Choosing moments to bound the energy of a C₁₄H₁₄ dianion with one hexagon in the Hubbard model

The neutral parent is C₁₄H₁₄, with the SMILES [CH2]C([CH2])=CC=Cc1ccc(C=C)cc1. Its 14 carbons, numbered in that order, have one π orbital each, and the 14 bonds are 1–2–3, 4–5–…–12, 13–14, 2–4, 7–14 and 10–13. The Hamiltonian is H = −t Σ hᵢⱼ + U Σ nᵢ↑nᵢ↓, where hᵢⱼ = Σσ (c†ᵢσ cⱼσ + h.c.) hops along a bond. Here t = 1 and U = 2, so energies are in units of t.

E₀ is the lowest energy of this finite lattice model with 16 π electrons. Which of nine families of constraints raise a lower bound on it most cheaply?

Bounds are rounded outwards (lower ones down, upper ones up), and in the table of candidates, shares between 1.5% and 2% are rounded down. Unless stated otherwise, gaps and percentages come from the printed numbers.

The Hückel levels are ±2.228, ±1.919, ±1.634, ±1.102, ±1, ±0.688 and 0 (twice), so 16 free electrons close a shell below a gap of 0.688, at a total of −17.14. With the interaction, the best determinant found, which breaks spin symmetry with |n↑ − n↓| up to 0.29, gives E₀ ≤ −7.7963, and a matrix-product state of bond dimension 200 gives E₀ ≤ −8.6988. Their difference, 0.9025, serves as the correlation energy.

A ground state makes the matrix ⟨A†B⟩ positive semidefinite for A, B in any list of operators, and has ⟨A†(Σnᵢ − 16)⟩ = 0, so the least ⟨H⟩ under these conditions is a lower bound. The first list has 1, cᵢσ, nᵢ, nᵢ↑nᵢ↓, cᵢ↑cᵢ↓, the spins Sᵢ and their adjoints. Averaging over spin rotations and the four permutations of the atoms that preserve H leaves 432 unknown moments, and the bound is −13.1394. No state has the optimal moments found. They make atom 2 empty, single and double with probabilities p₀ = 0.000, p₁ = 1.000 and p₂ = 0.000, for which Cauchy–Schwarz limits √(⟨h₁₂⟩² + ⟨h₂₃⟩² + ⟨h₂₄⟩²) to √(8p₁)(√p₀ + √p₂) = 0.00, yet they have √(1.251² + 1.251² + 0.896²) = 1.98.

At atom 2 the equations of motion are
  [c₂↑, H] = −c₁↑ − c₃↑ − c₄↑ + 2n₂↓c₂↑,
  [n₂↓c₂↑, H] = 2n₂↓c₂↑ − (n₂↓c₁↑ − S⁻₂c₁↓ + c†₁↓c₂↑c₂↓) − (n₂↓c₃↑ − S⁻₂c₃↓ + c†₃↓c₂↑c₂↓) − (n₂↓c₄↑ − S⁻₂c₄↓ + c†₄↓c₂↑c₂↓).
They suggest some of these nine candidates, each taken together with adjoints, spin-rotated images and i ↔ j:
- Hubbard operators: nᵢ↓cᵢ↑ on the 14 atoms
- bond hops: c†ᵢσ cⱼσ′ on the 14 bonds
- spin-dressed electrons: Sᶻᵢcⱼ↑ + S⁻ᵢcⱼ↓ on the 14 bonds
- charge-dressed electrons: nᵢcⱼ↑ on the 14 bonds
- electron triples: cᵢ↑cᵢ↓cⱼ↑ on the 14 bonds
- spin twists: Sᵢ×Sⱼ on the 14 bonds
- distant charge dressings: nᵢcₖ↑ on the 17 pairs i, k two bonds apart
- distant pair dressings: c†ₖ↓cᵢ↑cᵢ↓ on the 17 pairs i, k two bonds apart
- three-site density matrices: ρ ⪰ 0 on the 17 connected triples

Each round tries every candidate left. The table gives the share of the remaining gap that it closes, and in brackets the moments that it adds. Of those that close at least 2% and a third of the round's largest share, the best per added moment is kept. A row ends when its family is kept, and too large means over 3500 moments. Nothing tried in round 5 reaches 2%, so we stop there. Figures for sets whose bounds aren't printed use unrounded values.

candidate | round 1 | round 2 | round 3 | round 4 | round 5
Hubbard operators | 83% (174)
bond hops | 73% (507) | 10% (487) | 7% (454) | 1.7% (388) | 0.2% (388)
spin-dressed electrons | 0% (419) | 61% (583)
charge-dressed electrons | 41% (419) | 24% (583) | 19% (908) | 15% (779)
electron triples | 0% (257) | 0% (237) | 0% (225) | 1% (159) | 0.3% (159)
spin twists | 0% (52) | 0% (52) | 0.1% (52) | 0% (40) | 0% (40)
distant charge dressings | 0% (487) | 12% (651) | 7% (1070) | 7% (986) | too large
distant pair dressings | 2% (468) | 9% (659) | 8% (1032) | 9% (969) | too large
three-site density matrices | 70% (801) | 42% (738) | 27% (618)

round | added | moments | largest block | seconds for the kept set | E₀ ≥ | gap/correlation energy
1 | Hubbard operators | 606 | 22 | 0.3 | −9.4371 | 82%
2 | spin-dressed electrons | 1189 | 42 | 1.3 | −8.9904 | 32%
3 | three-site density matrices | 1807 | 42 | 4.2 | −8.9129 | 24%
4 | charge-dressed electrons | 2586 | 62 | 16 | −8.8806 | 20%

The spin-dressed electrons work together with the Hubbard operators: they raise the bound by under 0.001 in round 1, but by 0.4467 in round 2. Once the Hubbard operators are in, the gain from bond hops falls from 3.236 to 0.077. Leaving one family out of the final set multiplies its gap by 2.7 (Hubbard operators), 1.85 (spin-dressed electrons), 1.30 (three-site density matrices) and 1.18 (charge-dressed electrons).

Here are some uncertified moments of the optima found, beside the symmetry-averaged trial state's. Spin correlations are left out where the energy needn't fix them yet.

moment | round 1 | round 2 | round 4 | trial state
⟨n₁⟩ | 1.114 | 1.311 | 1.358 | 1.429
⟨n₂⟩ | 1.137 | 1.150 | 1.143 | 1.147
⟨n₄⟩ | 1.165 | 1.177 | 1.178 | 1.168
⟨n₅⟩ | 1.162 | 1.117 | 1.111 | 1.094
⟨n₆⟩ | 1.185 | 1.211 | 1.212 | 1.227
⟨n₁↑n₁↓⟩ | 0.149 | 0.343 | 0.388 | 0.457
⟨n₂↑n₂↓⟩ | 0.277 | 0.285 | 0.283 | 0.287
⟨n₄↑n₄↓⟩ | 0.226 | 0.263 | 0.271 | 0.274
⟨n₅↑n₅↓⟩ | 0.261 | 0.240 | 0.241 | 0.236
⟨n₆↑n₆↓⟩ | 0.250 | 0.294 | 0.301 | 0.322
⟨h₁₂⟩ | 1.197 | 1.189 | 1.183 | 1.211
⟨h₂₄⟩ | 0.868 | 0.850 | 0.852 | 0.789
⟨h₄₅⟩ | 1.265 | 1.311 | 1.321 | 1.393
⟨h₅₆⟩ | 1.159 | 1.157 | 1.145 | 1.095
⟨h₆₇⟩ | 1.032 | 1.076 | 1.097 | 1.131
⟨S₁·S₂⟩ | – | −0.195 | −0.175 | −0.178
⟨S₂·S₄⟩ | – | −0.104 | −0.094 | −0.079
⟨S₄·S₅⟩ | – | −0.270 | −0.263 | −0.288
⟨S₅·S₆⟩ | – | −0.205 | −0.188 | −0.162

The mean occupations per one-electron orbital, each rounded on its own, are:

level | round 1 | round 2 | round 4 | trial state
−2.228 | 2.000 | 1.966 | 1.966 | 1.967
−1.919 | 1.997 | 1.973 | 1.972 | 1.968
−1.634 | 1.991 | 1.968 | 1.969 | 1.964
−1.102 | 1.956 | 1.944 | 1.946 | 1.943
−1.000 | 1.957 | 1.935 | 1.939 | 1.938
−0.688 | 1.935 | 1.912 | 1.912 | 1.924
0.000 | 1.439 | 1.737 | 1.786 | 1.907
0.688 | 0.611 | 0.428 | 0.345 | 0.161
1.000 | 0.309 | 0.154 | 0.133 | 0.071
1.102 | 0.194 | 0.118 | 0.104 | 0.100
1.634 | 0.083 | 0.062 | 0.061 | 0.055
1.919 | 0.051 | 0.046 | 0.053 | 0.056
2.228 | 0.039 | 0.021 | 0.028 | 0.039

With the multipliers checked in interval arithmetic, the families kept give −8.8806 ≤ E₀ ≤ −8.6988. For other values of U, here is the bracket with the first list and Hubbard operators, and the share of it that one more family closes.

U | 1 | 4 | 8 | 16
E₀ ≤ | −12.676 | −1.977 | 8.452 | 26.077
E₀ ≥ | −12.876 | −3.709 | 5.988 | 23.213
bond hops | 3% | 7% | 4% | 2%
spin-dressed electrons | 58% | 53% | 54% | 56%
charge-dressed electrons | 32% | 20% | 26% | 37%
electron triples | 0% | 0% | 0% | 0%
spin twists | 0% | 0% | 0% | 0%
distant charge dressings | 21% | 8% | 7% | 7%
distant pair dressings | 10% | 5% | 4% | 2%
three-site density matrices | 31% | 45% | 59% | 73%